Do the charges −1, −1 and 1.2 bind at masses 1, 1/2 and ∞?

In the 3D continuum (ħ = 1), three particles with masses 1, 1/2 and ∞ and charges −1, −1 and 1.2 have
H = p₁²/2 + p₂² + 1/r₁₂ − 1.2/r₁₃ − 1.2/r₂₃.
E is the bottom of the spectrum, with particle 3 fixed.

Final and intermediate bounds are rounded outwards (lower ones down, upper ones up), with their coefficients rounded in the safe direction. Percentages come from the printed numbers.

1. The threshold. The atom 13 has reduced mass 1 and energy −0.72 and the atom 23 has reduced mass 1/2 and energy −0.36, so binding means E < −0.72. Far away, particle 2 feels −1/(5r), which guarantees some binding but not how much.

2. One exponential. Any state's mean energy bounds E from above. Put r₁₂ = x + y, r₁₃ = x + z, r₂₃ = y + z, with volume r₁₂r₁₃r₂₃ dx dy dz. For the weight exp(−αx − βy − γz), let Π = αβγ. In units of 1/Π³, the overlap (the integral of 1) is 2(α + β + γ)(αβ + αγ + βγ) − 4Π, and the integral of 1/r₁₂ is 2α²β² + (α + β + γ)Π. By parts, ψ = e^(−F) has ⟨p²⟩ = ⟨∇²F⟩/2. Between two exponentials with exponents a, b and a′, b′ at a particle, its p² gives (a + b)(a′ + b′) − (ab′ + a′b)(1 − cos θ), with θ the angle there, and the integral of 1 − cos θ₁ is 4α²(β + γ). Take ψ = exp(−9r₁₃/2 − r₂₃/2).
ψ² has (α, β, γ) = (9, 1, 10), Π = 90 and overlap 2·20·109 − 4·90 = 4000. 1/r₁₂ gives 2·9² + 1800 = 1962, 1/r₁₃ gives 2·90² + 1800 = 18000 and 1/r₂₃ gives 2·10² + 1800 = 2000.
Then p₁² gives (9/2)·18000 = 81000 and p₂² gives (1/2)·2000 = 1000. The kinetic energy is (1/2)·81000 + 1000 = 41500 and the net attraction is −1962 + 1.2·18000 + 1.2·2000 = 22038.
Multiplying the exponents by λ gives ⟨H⟩ ≤ 10.375λ² − 5.5095λ. At λ ≈ 0.2655, E ≤ −5.5095²/(4·10.375) ≤ −0.7314. That is 1.6% below −0.72.

3. Two exponentials. Take ψ = φ + χ/2, with φ = exp(−8r₁₃ − r₂₃) and χ = exp(3r₁₂ − 8r₁₃ − 6r₂₃).
φ² has (α, β, γ) = (16, 2, 18), Π = 576 and overlap 2·36·356 − 4·576 = 23328. 1/r₁₂ gives 2·32² + 20736 = 22784, 1/r₁₃ gives 2·288² + 20736 = 186624 and 1/r₂₃ gives 2·36² + 20736 = 23328.
Then p₁² gives 8·186624 = 1492992 and p₂² gives 23328. The kinetic energy is (1/2)·1492992 + 23328 = 769824 and the net attraction is −22784 + 1.2·186624 + 1.2·23328 = 229158.4.
φχ has (α, β, γ) = (13, 4, 23), Π = 1196 and overlap 2·40·443 − 4·1196 = 30656. 1/r₁₂ gives 2·52² + 47840 = 53248, 1/r₁₃ gives 2·299² + 47840 = 226642 and 1/r₂₃ gives 2·92² + 47840 = 64768. The three 1 − cos θ give 18252, 2304 and 35972.
Then p₁² gives 40·30656 + 24·18252 = 1664288 and p₂² gives 3·30656 + 3·2304 = 98880. The kinetic energy is (1/2)·1664288 + 98880 = 931024 and the net attraction is −53248 + 1.2·226642 + 1.2·64768 = 296444.
χ² has (α, β, γ) = (10, 6, 28), Π = 1680 and overlap 2·44·508 − 4·1680 = 37984. 1/r₁₂ gives 2·60² + 73920 = 81120, 1/r₁₃ gives 2·280² + 73920 = 230720 and 1/r₂₃ gives 2·168² + 73920 = 130368.
Then p₁² gives −3·81120 + 8·230720 = 1602400 and p₂² gives −3·81120 + 6·130368 = 538848. The kinetic energy is (1/2)·1602400 + 538848 = 1340048 and the net attraction is −81120 + 1.2·230720 + 1.2·130368 = 352185.6.
Relative to φ², the other two have the weights (144/299)³ ≈ 0.1117053 and (1/4)·(12/35)³ ≈ 0.01007580. The sums are about 27135.2 for the norm, 887326 for the kinetic energy and 265821 for the attraction.
Multiplying the exponents by λ gives ⟨H⟩ ≤ 32.701λ² − 9.7961λ. At λ ≈ 0.1498, E ≤ −9.7961²/(4·32.701) ≤ −0.7336.

4. Bazley's lower bound. Without 1/r₁₂ the ground state is exp(−1.2r₁₃ − 0.6r₂₃), at −0.72 − 0.36 = −1.08, and the next level is 0.27 higher. The bare ground state has ⟨r₁₂⟩ = 3/2.4 + 3/1.2 − (3·1.2² + 7·1.2·0.6 + 3·0.6²)/(2·1.8³) = 925/324, so by Cauchy–Schwarz 1/r₁₂ is at least 1/(925/324) times its projector. That lifts this one state and leaves the next level where it is.
E ≥ −1.08 + min(1/(925/324), 0.27) = −0.81.

Result: −0.81 ≤ E ≤ −0.7336. The system is bound by at least 0.7336 − 0.72 = 0.0136, or about 1.9% of the atom's binding energy. A large basis gives −0.7346 (uncertified), so the proof finds about 93% of the binding.
Step 3's state has ⟨1/r₁₂⟩ ≤ 0.164, ⟨1/r₁₃⟩ ≈ 1.18 and ⟨1/r₂₃⟩ ≈ 0.176. So it stays below −0.72 while the coefficient of 1/r₁₂ is under 1 + 0.0136/0.164 ≥ 1.082.

Second case. Three particles with masses 1, 1/2 and ∞ and charges −1, −0.95 and 1.2 have
H = p₁²/2 + p₂² + 0.95/r₁₂ − 1.2/r₁₃ − 1.14/r₂₃.

1. The threshold. The atom 13 has reduced mass 1 and energy −0.72 and the atom 23 has reduced mass 1/2 and energy −0.3249, so binding means E < −0.72. Far away, particle 2 feels −0.19/r, which guarantees some binding but not how much.

2. One exponential. Take ψ = exp(−9r₁₃/2 − r₂₃/2).
ψ² has (α, β, γ) = (9, 1, 10), Π = 90 and overlap 2·20·109 − 4·90 = 4000. 1/r₁₂ gives 2·9² + 1800 = 1962, 1/r₁₃ gives 2·90² + 1800 = 18000 and 1/r₂₃ gives 2·10² + 1800 = 2000.
Then p₁² gives (9/2)·18000 = 81000 and p₂² gives (1/2)·2000 = 1000. The kinetic energy is (1/2)·81000 + 1000 = 41500 and the net attraction is −0.95·1962 + 1.2·18000 + 1.14·2000 = 22016.1.
Multiplying the exponents by λ gives ⟨H⟩ ≤ 10.375λ² − 5.5040λ. At λ ≈ 0.2653, E ≤ −5.5040²/(4·10.375) ≤ −0.7299. That is 1.4% below −0.72.

3. Two exponentials. Take ψ = φ + χ/2, with φ = exp(−8r₁₃ − r₂₃) and χ = exp(3r₁₂ − 8r₁₃ − 6r₂₃).
φ² has (α, β, γ) = (16, 2, 18), Π = 576 and overlap 2·36·356 − 4·576 = 23328. 1/r₁₂ gives 2·32² + 20736 = 22784, 1/r₁₃ gives 2·288² + 20736 = 186624 and 1/r₂₃ gives 2·36² + 20736 = 23328.
Then p₁² gives 8·186624 = 1492992 and p₂² gives 23328. The kinetic energy is (1/2)·1492992 + 23328 = 769824 and the net attraction is −0.95·22784 + 1.2·186624 + 1.14·23328 = 228897.92.
φχ has (α, β, γ) = (13, 4, 23), Π = 1196 and overlap 2·40·443 − 4·1196 = 30656. 1/r₁₂ gives 2·52² + 47840 = 53248, 1/r₁₃ gives 2·299² + 47840 = 226642 and 1/r₂₃ gives 2·92² + 47840 = 64768. The three 1 − cos θ give 18252, 2304 and 35972.
Then p₁² gives 40·30656 + 24·18252 = 1664288 and p₂² gives 3·30656 + 3·2304 = 98880. The kinetic energy is (1/2)·1664288 + 98880 = 931024 and the net attraction is −0.95·53248 + 1.2·226642 + 1.14·64768 = 295220.32.
χ² has (α, β, γ) = (10, 6, 28), Π = 1680 and overlap 2·44·508 − 4·1680 = 37984. 1/r₁₂ gives 2·60² + 73920 = 81120, 1/r₁₃ gives 2·280² + 73920 = 230720 and 1/r₂₃ gives 2·168² + 73920 = 130368.
Then p₁² gives −3·81120 + 8·230720 = 1602400 and p₂² gives −3·81120 + 6·130368 = 538848. The kinetic energy is (1/2)·1602400 + 538848 = 1340048 and the net attraction is −0.95·81120 + 1.2·230720 + 1.14·130368 = 348419.52.
Relative to φ², the other two have the weights (144/299)³ ≈ 0.1117053 and (1/4)·(12/35)³ ≈ 0.01007580. The sums are about 27135.2 for the norm, 887326 for the kinetic energy and 265386 for the attraction.
Multiplying the exponents by λ gives ⟨H⟩ ≤ 32.701λ² − 9.7801λ. At λ ≈ 0.1495, E ≤ −9.7801²/(4·32.701) ≤ −0.7312.

4. Bazley's lower bound. Without 0.95/r₁₂ the ground state is exp(−1.2r₁₃ − 0.57r₂₃), at −0.72 − 0.3249 = −1.0449, and the next level is 0.243675 higher. The bare ground state has ⟨r₁₂⟩ = 3/2.4 + 3/1.14 − (3·1.2² + 7·1.2·0.57 + 3·0.57²)/(2·1.77³) ≤ 2.973, so by Cauchy–Schwarz 0.95/r₁₂ is at least 0.95/2.973 times its projector.
E ≥ −1.0449 + min(0.95/2.973, 0.243675) ≥ −0.8013.

Result: −0.8013 ≤ E ≤ −0.7312. The system is bound by at least 0.7312 − 0.72 = 0.0112, or about 1.6% of the atom's binding energy. A large basis gives −0.7325 (uncertified), so the proof finds about 90% of the binding.
Step 3's state has ⟨1/r₁₂⟩ ≤ 0.163, ⟨1/r₁₃⟩ ≈ 1.18 and ⟨1/r₂₃⟩ ≈ 0.176. So it stays below −0.72 while the coefficient of 1/r₁₂ is under 0.95 + 0.0112/0.163 ≥ 1.018.